²⁸Si in the d5/2–s1/2–d3/2 shell model with a contact force, spin 4

²⁸Si is modelled as six protons and six neutrons outside an inert ¹⁶O core, in the finite basis of the orbits 0d5/2, 1s1/2 and 0d3/2 at ε = 0, 0.9 and 5.1 MeV. They interact only through the contact force −C b³ δ(r₁ − r₂), for oscillator orbitals of length b, with C = 70 MeV for pairs of isospin 0 and 50 MeV for isospin 1. Bound E, the lowest of the 15,089 levels with spin I = 4.

Bounds are rounded outwards (lower ones down, upper ones up). Gaps come from the printed numbers, and each set of other percentages is rounded to sum to 100%, counting any unlisted rest.

Diagonal elements of the interaction V, in MeV:
d5/2–d5/2, J = 0…5: −2.50, −1.90, −0.57, −1.07, −0.24, −1.67
d5/2–s1/2, J = 2, 3: −0.56, −1.39 (T = 0) and −0.60, 0 (T = 1)
d5/2–d3/2, J = 1…4: −4.20, −1.67, −0.87, −1.67 (T = 0) and 0, −0.29, 0, −0.95 (T = 1)
s1/2–s1/2, J = 0, 1: −2.03, −2.85
s1/2–d3/2, J = 1, 2: −1.39, −0.83 (T = 0) and 0, −0.40 (T = 1)
d3/2–d3/2, J = 0…3: −1.67, −1.40, −0.33, −1.40
Between J = 0 pairs in d5/2, s1/2, d3/2, V ≈ [−2.50, −0.86, −2.04; −0.86, −2.03, −0.70; −2.04, −0.70, −1.67].

Average over all determinants of protons (d5/2)⁶, neutrons (d5/2)⁶. Pair counts times means of the unrounded V, isospin 0 then 1, are 21·(−1.500) + 45·(−0.500) for d5/2–d5/2. With Σε = 0, this centroid, taken without regard to spin, is −54.00.

H is the sum over 66 pairs of V + (ε₁ + ε₂)/11, whose lowest eigenvalues, with their (J, T), are at least −6.166 (1, 0), −4.337 (0, 1), −2.449 (3, 0), −2.169 (2, 0) and −2.010 (1, 0). So E ≥ 66·(−6.166) ≥ −406.96. By Yang's bound one pair state holds at most 12·14/(2·24) = 7/2 pairs, so filling the multiplets gives E ≥ (21/2)·(−6.166) + (21/2)·(−4.337) + (49/2)·(−2.449) + (35/2)·(−2.169) + 3·(−2.010) ≥ −214.27.

Minimizing ⟨H⟩ over two-body density matrices that obey necessary conditions gives a lower bound. Coupled to good angular momentum, the matrix has 63 entries, with ⟨I²⟩ = 20 (which fixes the spin only on average). D, Q and G require ⟨O†O⟩ ≥ 0 for O = aa, a†a† and a†a, and T1 and T2 require ⟨O†O + OO†⟩ ≥ 0 for a†a†a† and a†a†a, in blocks labelled by the rank and isospin of O. Where a row's optimum clearly violates a block not yet imposed, one is named.
conditions | blocks, largest size | E ≥ | gap | violated eigenvalue | time
D | 10, 5 | −301.74 | 8876% | G(0, 1): −8.9 | 40 ms
DQ | 20, 5 | −274.61 | 7893% | G(0, 1): −5.0 | 50 ms
DG | 22, 8 | −66.23 | 343% | Q(3, 0): −0.098 | 80 ms
DQG | 32, 8 | −65.53 | 318% | T2(3/2, 1/2): −0.19 | 0.1 s
+T1 | 45, 22 | −63.92 | 259% | T2(1/2, 1/2): −0.15 | 0.2 s
+T2 | 60, 66 | −61.00 | 154% | – | 0.9 s
From above, diagonalization (52,175 states, 6 s) gives −56.76. So −61.00 ≤ E ≤ −56.76 MeV, with the lower bound from the +T2 row, whose own certificate isn't printed. Gaps to that upper bound are shares of 2.76 MeV, the trial state's gain below the centroid.

In the trial state, the DQG certificate's squares make up its gap of 8.77 MeV (G 83%, Q 14%, D 3%). Of its 12 G blocks, these matter most. Listed, from unrounded values, are the lowest eigenvalue at the DQ optimum, the MeV lost if the block is dropped, its squares' value in the trial state, and the main transitions in its leading square.
block | eigenvalue | loss | value | transitions
(0, 1) | −5.00 | 24 | 0.22 | 49% d5/2→d5/2, 40% d3/2→d3/2, 11% s1/2→s1/2
(1, 0) | −1.89 | 13 | 0.38 | 59% d3/2→d5/2, 22% d3/2→d3/2, 10% s1/2→s1/2
(1, 1) | −2.04 | 10 | 1.72 | 46% d3/2→d5/2, 23% d5/2→d5/2, 13% s1/2→s1/2
(3, 0) | −2.33 | 3.9 | 1.13 | 42% d3/2→d5/2, 30% d5/2→d5/2, 20% d3/2→d3/2
(2, 1) | −3.55 | 3.9 | 1.58 | 34% d3/2→d5/2, 19% d5/2→d5/2, 17% d3/2→s1/2
(2, 0) | −3.55 | 2.1 | 0.88 | 40% d3/2→s1/2, 27% s1/2→d5/2, 24% d5/2→s1/2
(3, 1) | −1.83 | 0.99 | 1.31 | 30% d5/2→d5/2, 26% d3/2→d5/2, 20% s1/2→d5/2
(4, 0) | −0.03 | 0.0075 | 0.05 | 77% d3/2→d5/2, 23% d5/2→d3/2

The orbits' occupations (uncertified), and the number of pairs in the fullest J = 0 isotriplet:
optimum | d5/2 | s1/2 | d3/2 | pairs
DQ | 6.00 | 2.00 | 4.00 | <0.001
DQG | 7.52 | 2.41 | 2.08 | 2.47
+T1 | 8.04 | 2.39 | 1.57 | 2.36
+T2 | 7.98 | 2.72 | 1.30 | 2.14
diagonalization | 7.45 | 3.44 | 1.11 | 2.57

With ⟨H⟩ ≤ −56.76 added, the last rung proves that the lowest state has, on average, 5.74 to 10.98 nucleons in d5/2, 0.06 to 4.00 in s1/2 and 0.05 to 3.32 in d3/2. So d5/2 holds at least 1.02 fewer than the 12 of simple filling.